Replacing the long-range repulsion in a C₁₁H₁₁ radical with one hexagon by a short-range lower bound

The molecule is C₁₁H₁₁, with the SMILES [CH2]C1=CC=CC(=C)C1=CC=C. Its 11 carbons, numbered in that order, have one π orbital each, and the 11 bonds are 1–2–…–7, 8–9–10–11, 2–8 and 6–8. The Hamiltonian is H = −t Σ hᵢⱼ + U Σ nᵢ↑nᵢ↓ + Σ Vᵢⱼ(nᵢ − 1)(nⱼ − 1), where hᵢⱼ = Σσ (c†ᵢσ cⱼσ + h.c.) hops along a bond. Here t = 2.4 eV and U = 8 eV. The geometry is idealized as flat, with bonds of 1.4 Å, regular rings, radial bonds from the rings and 120° angles in the chains; 2–8–9–10 and 8–9–10–11 are trans. The last sum has each pair of atoms once. At r Å apart, Vᵢⱼ is the screened form U/(2√(1 + 0.6117r²)) rounded to 0.01 eV, which at the shortest distances gives 2.70 eV at 1.40 Å, 1.87 eV at 2.42 Å and 1.66 eV at 2.80 Å.

E₀ is the lowest energy of this finite Pariser–Parr–Pople model with 11 π electrons. How much of the repulsion can a short-range model keep, while staying below it as an operator?

Bounds are rounded outwards (lower ones down, upper ones up), and the uniform repulsion W is rounded down. Errors come from the printed numbers.

Up to one-body terms the repulsion is ½Σᵢⱼ Vᵢⱼnᵢnⱼ, with Vᵢᵢ = U. Some of its rows are:
atom 1: 8.00, 2.70, 1.87, 1.31, 1.16, 1.31, 1.02, 1.87, 1.66, 1.16, 0.98
atom 2: 2.70, 8.00, 2.70, 1.87, 1.66, 1.87, 1.31, 2.70, 1.87, 1.31, 1.02
atom 3: 1.87, 2.70, 8.00, 2.70, 1.87, 1.66, 1.16, 1.87, 1.31, 1.02, 0.82
atom 4: 1.31, 1.87, 2.70, 8.00, 2.70, 1.87, 1.31, 1.66, 1.16, 0.98, 0.78
atom 5: 1.16, 1.66, 1.87, 2.70, 8.00, 2.70, 1.87, 1.87, 1.31, 1.16, 0.89
atom 6: 1.31, 1.87, 1.66, 1.87, 2.70, 8.00, 2.70, 2.70, 1.87, 1.66, 1.16

Put xᵢ = nᵢ − 1, so that Σxᵢ = 0; all eigenvalues below are on such neutral vectors. If V − W is positive semidefinite on them, dropping ½x·(V − W)x can only lower the energy. This is Onsager's argument, and it leaves the repulsion W and a one-body potential. The simpler model's ground state, tried in the full H, also gives an upper bound. A uniform on-site W can be as large as V's least eigenvalue, 4.588 eV, whose charge pattern is (0.14, −0.45, 0.27, −0.24, 0.27, −0.44, 0.11, 0.54, −0.26, 0.10, −0.04). With W = 4.58 eV, the dropped term's mean in H's numerical ground state is spread over V's eigenvectors as follows.

eigenvalue v | ⟨x²⟩ along it | ½(v − 4.58)⟨x²⟩
4.588 | 0.5765 | 0.002
4.858 | 0.5142 | 0.071
4.889 | 0.4938 | 0.076
5.010 | 0.4634 | 0.100
5.540 | 0.3959 | 0.190
5.769 | 0.3014 | 0.179
6.270 | 0.2154 | 0.182
7.324 | 0.1650 | 0.226
8.563 | 0.1087 | 0.216
10.104 | 0.0685 | 0.189

A small semidefinite program then chooses, for each of three ranges, a W that is positive semidefinite on neutral vectors and makes that mean nearly least, and V − W ⪰ 0 is checked exactly after rounding. The longest-ranged W is not shown. The table has each entry where some W isn't 0.

atom or pair | V | W on-site | W up to one bond
1 | 8.00 | 5.88 | 5.80
2 | 8.00 | 3.92 | 5.27
3 | 8.00 | 5.26 | 5.56
4 | 8.00 | 4.30 | 5.96
5 | 8.00 | 5.12 | 5.40
6 | 8.00 | 4.12 | 5.37
7 | 8.00 | 5.94 | 5.99
8 | 8.00 | 4.63 | 5.53
9 | 8.00 | 4.85 | 5.61
10 | 8.00 | 4.29 | 4.88
11 | 8.00 | 5.82 | 5.92
1–2 | 2.70 | 0 | 0.40
2–3 | 2.70 | 0 | 0.36
2–8 | 2.70 | 0 | 0.42
3–4 | 2.70 | 0 | 0.65
4–5 | 2.70 | 0 | 0.60
5–6 | 2.70 | 0 | 0.33
6–7 | 2.70 | 0 | 0.61
6–8 | 2.70 | 0 | 0.44
8–9 | 2.70 | 0 | 0.57
9–10 | 2.70 | 0 | 0.35
10–11 | 2.70 | 0 | 0.26

Each interacting model's energy is certified by Barta's inequality in Lieb's cone of spin-reflection-positive states, in about 1.4 s. The best determinant found gives −18.640 eV, which is 1.742 eV above the last row's upper bound. Errors are measured from that bound, as shares of this correlation energy.

W | largest eigenvalue of V − W | dropped term's mean in H's state | Σ⟨nᵢ↑nᵢ↓⟩ in the simpler model | E₀ ≥ | E₀ ≤ | lower bound's error
none (Hartree) | 10.10 | 8.996 | 2.69 | −32.239 | −17.337 | 681%
uniform on-site | 5.52 | 1.431 | 1.82 | −21.935 | −20.246 | 89%
on-site | 5.26 | 1.053 | 1.76 | −21.515 | −20.293 | 65%
up to one bond | 4.02 | 0.502 | 1.71 | −20.907 | −20.357 | 30%
up to two bonds | 2.68 | 0.302 | 1.69 | −20.692 | −20.373 | 18%
all of V | 0.00 | 0.000 | 1.65 | −20.383 | −20.382 | –

Cutting V off in the fluctuations x, while keeping the one-body potential, isn't safe. Taking U alone or U and the bonds' Vᵢⱼ as W leaves least eigenvalues of −3.41 and −4.07 eV in V − W, and gives energies of about −16.679 and −20.183 eV, both above E₀.